Enclosing the natural occupation numbers of trans-HCNH

HCNH is a chain H–C–N–H′ with dihedral angle τ (0° is cis), with z pointing from C to N and H in the yz plane on the +y side. It has C–H = 1.11 Å, C–N = 1.23 Å, N–H′ = 1.03 Å, ∠HCN = 125°, ∠H′NC = 119° and τ = 180°. Ĥ is the Coulomb Hamiltonian of 7 electrons (8 more are frozen) in 8 orbitals: 5a′² 6a′² 1a″² 7a′¹ of Hartree–Fock (ROHF) in cc-pVDZ, and the 4 virtual combinations closest to the STO-3G space. Its rounded integrals define a finite-basis problem, not the continuum one. Energies are in mEh, with totals counted from E(ROHF) = −93.404 Eh. The spin-averaged Fock levels are 5a′ −640 (36% on C), 6a′ −524 (78% on N), 1a″ −465 (60% on N), 7a′ −121 (77% on C), 2a″ 279 (61% on C), 8a′ 518 (38% on H′), 9a′ 695 (31% on C) and 10a′ 969 (55% on C). Percentages are uncertified weights of orbitals on atoms and, below, of vectors in excitations i → a of the ROHF determinant (only the largest are listed).

ψ is the lowest of 1204 ²A′ states (in Cs), and n₁ ≥ … ≥ n₈ are the eigenvalues of its spin-summed one-electron density matrix. Given sharp floors L under its energy and β under the next level, bound them from the energies E and occupations of trial states φ: configuration interaction truncated by excitation rank. Bounds are rounded outwards. Widths are taken from the printed bounds; other table entries, intermediate steps and diagnostics use unrounded values.

As an exception, sums of occupations come from their rounded bounds. The margin (±) from Weyl's inequality is rounded up.

The second ²A′ level (76% 6a′ → 7a′), rounded down, is β = 165. A verified Cholesky factorization of Ĥ − β plus a rank-one term proves that only ψ lies below it (this step needs the whole matrix, and is not timed below). A converged Temple bound gives L ≈ −70.106. By Eckart, the angle between φ and ψ has sin²θ ≤ (E − L)/(β − L). Half of any orbital's occupation is a probability, sin²α, and no measurement separates two states by more than their angle, so α moves by at most θ. By min–max this holds for each n_k.

CISD lies 3.0355 above L, so θ ≤ arcsin √(3.0355/235.106) ≈ 0.1139. Its n₅ = 0.0609 has α = 0.1754, so ψ's lies between 2 sin²(0.1754 − θ) and 2 sin²(0.1754 + θ), in [0.007, 0.163]. Its n₃ = 1.9408 has α = 1.3980, so ψ's lies between 2 sin²(1.3980 − θ) and 2 sin²(1.3980 + θ), in [1.840, 1.994]. Weyl's inequality with the trace distance gives only n₅ = 0.0609 ± 0.228, which does not even prove it positive. The last column divides by the uncertified true n₅ = 0.0677.
φ | dimension | ms to find φ | E − L | θ ≤ | true θ (uncertified) | n₃ of φ | of ψ | n₅ of φ | of ψ | width/n₅
ROHF | 1 | <0.1 | 70.1 | 0.578 | 0.25 | 2 | [1.403, 2] | 0 | [0, 0.597] | 8.8
CIS | 20 | 0.4 | 68.2 | 0.569 | 0.24 | 1.9968 | [1.345, 2] | 0.0032 | [0, 0.655] | 9.7
CISD | 148 | 2 | 3.04 | 0.114 | 0.038 | 1.9408 | [1.840, 1.994] | 0.0609 | [0.007, 0.163] | 2.3
CISDT | 504 | 22 | 1.49 | 0.0797 | 0.024 | 1.9373 | [1.870, 1.981] | 0.0646 | [0.020, 0.133] | 1.7
CISDTQ | 936 | 110 | 0.0480 | 0.0143 | 0.0036 | 1.9343 | [1.923, 1.945] | 0.0675 | [0.057, 0.079] | 0.32
CISDTQ5 | 1154 | 210 | 0.00259 | 0.00332 | 0.00076 | 1.9342 | [1.9318, 1.9366] | 0.0677 | [0.0652, 0.0701] | 0.072

With CISDTQ5's θ ≤ 0.00332:
occupation | φ's natural orbital | in φ | α | in ψ
n₁ | 100% 5a′ | 1.9846 | 1.4830 | [1.9834, 1.9858]
n₂ | 100% 6a′ | 1.9759 | 1.4607 | [1.9744, 1.9773]
n₃ | 100% 1a″ | 1.9342 | 1.3884 | [1.9318, 1.9366]
n₄ | 100% 7a′ | 1.0146 | 0.7927 | [1.008, 1.022]
n₅ | 100% 2a″ | 0.0677 | 0.1850 | [0.0652, 0.0701]
n₆ | 82% 10a′ | 0.0116 | 0.0762 | [0.0106, 0.0127]
n₇ | 94% 9a′ | 0.0070 | 0.0591 | [0.0062, 0.0078]
n₈ | 81% 8a′ | 0.0044 | 0.0470 | [0.0038, 0.0051]

The weak occupations, from n₅ on, add up to [0.0858, 0.0957], while 7 less the others gives [0.078, 0.103]. Between 0.02 and 1.98, a common rule for choosing active orbitals, lie n₂ to n₅, and provably no others. Lowering L by 0.1 would widen n₅ to [0.053, 0.084], by 1 to [0.028, 0.123] and by 10 to [0, 0.287].

Varying C–N, with new orbitals, CISDTQ5 gives:
C–N | E − L | β − L | θ ≤ | n₃ of φ | of ψ | n₅ of φ | of ψ
1.10 Å | 0.00119 | 277 | 0.00208 | 1.9529 (1a″) | [1.9516, 1.9542] | 0.0491 (2a″) | [0.0478, 0.0504]
1.23 Å | 0.00259 | 235 | 0.00332 | 1.9342 (1a″) | [1.9318, 1.9366] | 0.0677 (2a″) | [0.0652, 0.0701]
1.40 Å | 0.00846 | 188 | 0.00672 | 1.9016 (1a″) | [1.895, 1.908] | 0.1003 (2a″) | [0.094, 0.107]
1.70 Å | 0.0439 | 122 | 0.0190 | 1.8195 (1a″) | [1.797, 1.841] | 0.1825 (2a″) | [0.161, 0.205]
2.00 Å | 0.0451 | 67 | 0.0261 | 1.6645 (1a″) | [1.624, 1.703] | 0.3357 (2a″) | [0.297, 0.376]

So n₅ rises at each step from 1.10 Å to 2.00 Å.